Spin conditions in density-matrix bounds: BeP⁻, (6e, 7o)

The bond length is set to 1.97 Å. H is the Coulomb Hamiltonian of 6 electrons in the 7 natural orbitals of a CASSCF/cc-pVDZ solution, averaged equally over ³B₂ and ¹B₂, with 7 inner orbitals (5 a₁, 1 b₁, 1 b₂) kept full. This finite model is defined by its integrals in double precision, and its lower bounds say nothing about the continuum.

Orbitals (C2v labels; main atomic weights; outer means beyond the valence shells):
1 (b₁): π; P 3p 85%, Be 2p 14%
2 (a₁): σ; P 3p 66%, P 3s 19%
3 (a₁): σ on Be; Be 2s 54%, Be 2p 32%
4 (b₂): P 3pπ
5 (b₁): π*; Be 2p 67%, P 3p 14%, non-valence 19%
6 (a₁): partly outer σ
7 (b₂): partly outer π

The determinant Φ with occupations |2211000⟩ and unpaired spins up lies at −355.3193 hartree. E is H's lowest triplet eigenvalue, in millihartree (mEh) from there, and −E will be called the correlation energy. How much does each way of imposing the spin tighten the lower bound, and can the bounds order the triplet and the singlet of this H?

Energy bounds are rounded outwards (lower ones down, upper ones up). The gaps and percentages that follow come from the printed numbers.

⟨H⟩ is linear in the one- and two-electron density matrices (the moments), so its minimum under conditions that every state obeys is a lower bound, here certified in interval arithmetic. The minimizing moments are called the optimum. With annihilators a, occupations n = a†a and their total N, ⟨B†B⟩ ≥ 0 for any linear combination B of monomials aa (D), a†a† (Q) or a†a (G). For aaa (T1) or a†aa (T2), the three-electron terms cancel in ⟨B†B + BB†⟩ ≥ 0. T2′ is ⟨B†B + CC†⟩ ≥ 0, where C is of type a†aa and B adds single annihilators to it.

Full CI (150 ³B₂ functions) gives a state Ψ with the leading weights |2211000⟩ 0.953, |0211200⟩ 0.0094, |1111110⟩ 0.0063, |1210101⟩ 0.0047, |2011002⟩ 0.0040, |2011200⟩ 0.0039 and occupations 1.963, 1.957, 1.003, 0.993, 0.044, 0.020, 0.020. Another triplet lies only about 4.8 mEh higher, so an optimum may resemble a mixture of states more than Ψ. Ψ proves E ≤ −43.704 and is numerically exact, so a lower bound's gap to that is its own slack. The lowest singlet (¹B₂, led by |2211000⟩ 0.952, |0211200⟩ 0.0097) is at most −36.689, the lowest quintet (⁵B₂, led by |1211100⟩ 0.979, |1011120⟩ 0.0044) is at most 144.4 and the lowest septet (⁷A₁, led by |1111101⟩ 0.995, |1011111⟩ 0.0025) is at most 425.2.

With only ⟨X(N − 6)⟩ = 0, for X = 1 or a†a, every spin is admitted. ⟨X(S_z − 1)⟩ = 0 admits every S ≥ 1. ⟨S²⟩ = 2 on spin-averaged moments admits mixtures, such as 2/3 singlet and 1/3 quintet (2/3×0 + 1/3×6 = 2). Those trial states give 2/3×(−36.689) + 1/3×144.4 ≈ 23.7, which is above E, so this mixture does no harm. One can also fix ⟨S²⟩ together with any S_z of the triplet. In the top component, S_z = 1, which is Ψ's and has 4 ↑ and 2 ↓ electrons, ⟨S₋S₊⟩ = 2 − 1×2 = 0, so ⟨XS₊⟩ = 0 as well.

Lower bounds on E, with gaps over the correlation energy (– was not run):
imposed | moments | DQG | DQG+T1 | DQG+T1+T2′ | seconds | ⟨S²⟩ at DQG
no spin | 209 | −61.16 (40%) | −55.58 (27%) | −44.734 (2.4%) | 0.1/0.2/0.9 | 1.80
S², averaged | 209 | −60.70 (39%) | −53.06 (21%) | −44.670 (2.2%) | 0.09/0.2/0.9 | 2.00
S_z = 1 alone | 503 | −48.60 (11%) | −45.528 (4.2%) | – | 0.3/0.5 | 2.03
S², S_z = 0 | 503 | −60.05 (37%) | −51.98 (19%) | – | 0.3/0.6 | 2.00
S², S_z = 1, S₊ | 503 | −48.34 (11%) | −45.474 (4.0%) | −43.837 (0.30%) | 0.5/1.0/3.5 | 2.00

The top component closes 73% of the averaged DQG gap.

With S_z = 1 alone, the DQG optimum breaks ⟨XS₊⟩ = 0 for X = a†₄↓a₄↑.
term of XS₊ | Ψ | that optimum
a†₁↑a†₄↓a₄↑a₁↓ | 0.000 | 0.007
a†₂↑a†₄↓a₄↑a₂↓ | 0.000 | 0.001
a†₃↑a†₄↓a₄↑a₃↓ | −0.001 | −0.004
n₄↓ − n₄↑n₄↓ | 0.001 | 0.012
a†₄↓a†₅↑a₅↓a₄↑ | 0.000 | 0.000
a†₄↓a†₆↑a₆↓a₄↑ | 0.000 | 0.001
a†₄↓a†₇↑a₇↓a₄↑ | 0.000 | −0.001
sum | 0.000 | 0.016

Even in the top component, the DQG optimum violates T1, for example on orbitals 1 [π], 4 [P 3pπ], 5 [π*] and 7 [partly outer π]. Take B₁ = a₇↑a₅↓a₄↓ and B₂ = a₄↓a₄↑a₁↓ (braces are anticommutators).
rounded mean of | Ψ | DQG
{B₁†, B₁} = n₄↓n₅↓n₇↑ + (1−n₄↓)(1−n₅↓)(1−n₇↑) = 1 − n₄↓ − n₅↓ − n₇↑ + n₄↓n₅↓ + n₄↓n₇↑ + n₅↓n₇↑ | 0.9658 | 0.8414
{B₂†, B₂} = n₁↓n₄↑n₄↓ + (1−n₁↓)(1−n₄↑)(1−n₄↓) | 0.0057 | 0.0033
{B₁†, B₂} = [n₄↓ + (1−n₄↓)]a†₅↓a†₇↑a₄↑a₁↓ = a†₅↓a†₇↑a₄↑a₁↓ | 0.0540 | 0.0680
In the last column the cross term's size exceeds the Cauchy–Schwarz limit √(0.8414×0.0033) = 0.0527. For B = B₁ − 9B₂, ⟨B†B + BB†⟩ = 0.8414 + 81×0.0033 − 18×0.0680 = −0.1153, against 0.4555 in Ψ. Alone, this 2×2 block gives E ≥ −48.31, closing 0.6% of the gap.

There too, the DQG optimum violates T2, for example on orbitals 2 [σ], 4 [P 3pπ] and 7 [partly outer π]. Take B₁ = a†₇↓a₄↑a₂↑, B₂ = a†₄↓a₄↑a₂↑ and B₃ = a†₂↓a₇↑a₄↑.
rounded mean of | Ψ | DQG
{B₁†, B₁} = n₂↑n₄↑(1−n₇↓) + (1−n₂↑)(1−n₄↑)n₇↓ = n₇↓ + n₂↑n₄↑ − n₂↑n₇↓ − n₄↑n₇↓ | 0.9722 | 0.9704
{B₂†, B₂} = n₂↑n₄↑(1−n₄↓) + (1−n₂↑)(1−n₄↑)n₄↓ | 0.9719 | 0.8462
{B₃†, B₃} = (1−n₂↓)n₄↑n₇↑ + n₂↓(1−n₄↑)(1−n₇↑) | 0.0072 | 0.0054
{B₁†, B₂} = −[n₂↑n₄↑ − (1−n₂↑)(1−n₄↑)]a†₄↓a₇↓ = (1 − n₂↑ − n₄↑)a†₄↓a₇↓ | −0.0001 | 0.0055
{B₁†, B₃} = [n₄↑ + (1−n₄↑)]a†₂↑a†₂↓a₇↓a₇↑ = a†₂↑a†₂↓a₇↓a₇↑ | −0.0626 | −0.0752
{B₂†, B₃} = −[n₄↑ + (1−n₄↑)]a†₂↑a†₂↓a₇↑a₄↓ = −a†₂↑a†₂↓a₇↑a₄↓ | −0.0428 | −0.0403
For B = B₁ + B₂ + 13B₃, the last column gives ⟨B†B + BB†⟩ = 0.9704 + 0.8462 + 169×0.0054 + 2×0.0055 − 26×0.0752 − 26×0.0403 = −0.2628, against 0.4203 in Ψ. Alone, this 3×3 block gives E ≥ −48.28, closing 1.3% of the gap.

With averaged moments, the DQG optimum violates T1, for example on orbitals 1 [π] and 5 [π*]. For B = a₅↑a₁↓a₁↑, {B†, B} = n₁↑n₁↓n₅↑ + (1−n₁↑)(1−n₁↓)(1−n₅↑) = 1 − n₁↑ − n₁↓ − n₅↑ + n₁↑n₁↓ + n₁↑n₅↑ + n₁↓n₅↑ has the mean 0.004 in the averaged Ψ, but −0.012 in that optimum.

The singlet is bounded with averaged moments and ⟨S²⟩ = 0. With the top component's bounds and the two trial energies, that encloses its height above the triplet.
conditions | singlet ≥ | at least | at most
DQG | −51.47 | −51.47 − (−43.704) = −7.766 | −36.689 − (−48.34) = 11.651
DQG+T1 | −45.36 | −45.36 − (−43.704) = −1.656 | −36.689 − (−45.474) = 8.785
DQG+T1+T2′ | −37.314 | −37.314 − (−43.704) = 6.390 | −36.689 − (−43.837) = 7.148
DQG+T1+T2′ proves that the triplet is the lower of the two in these orbitals, and the last rung pins the splitting to a width of 0.758, or 11% of the trial energies' difference.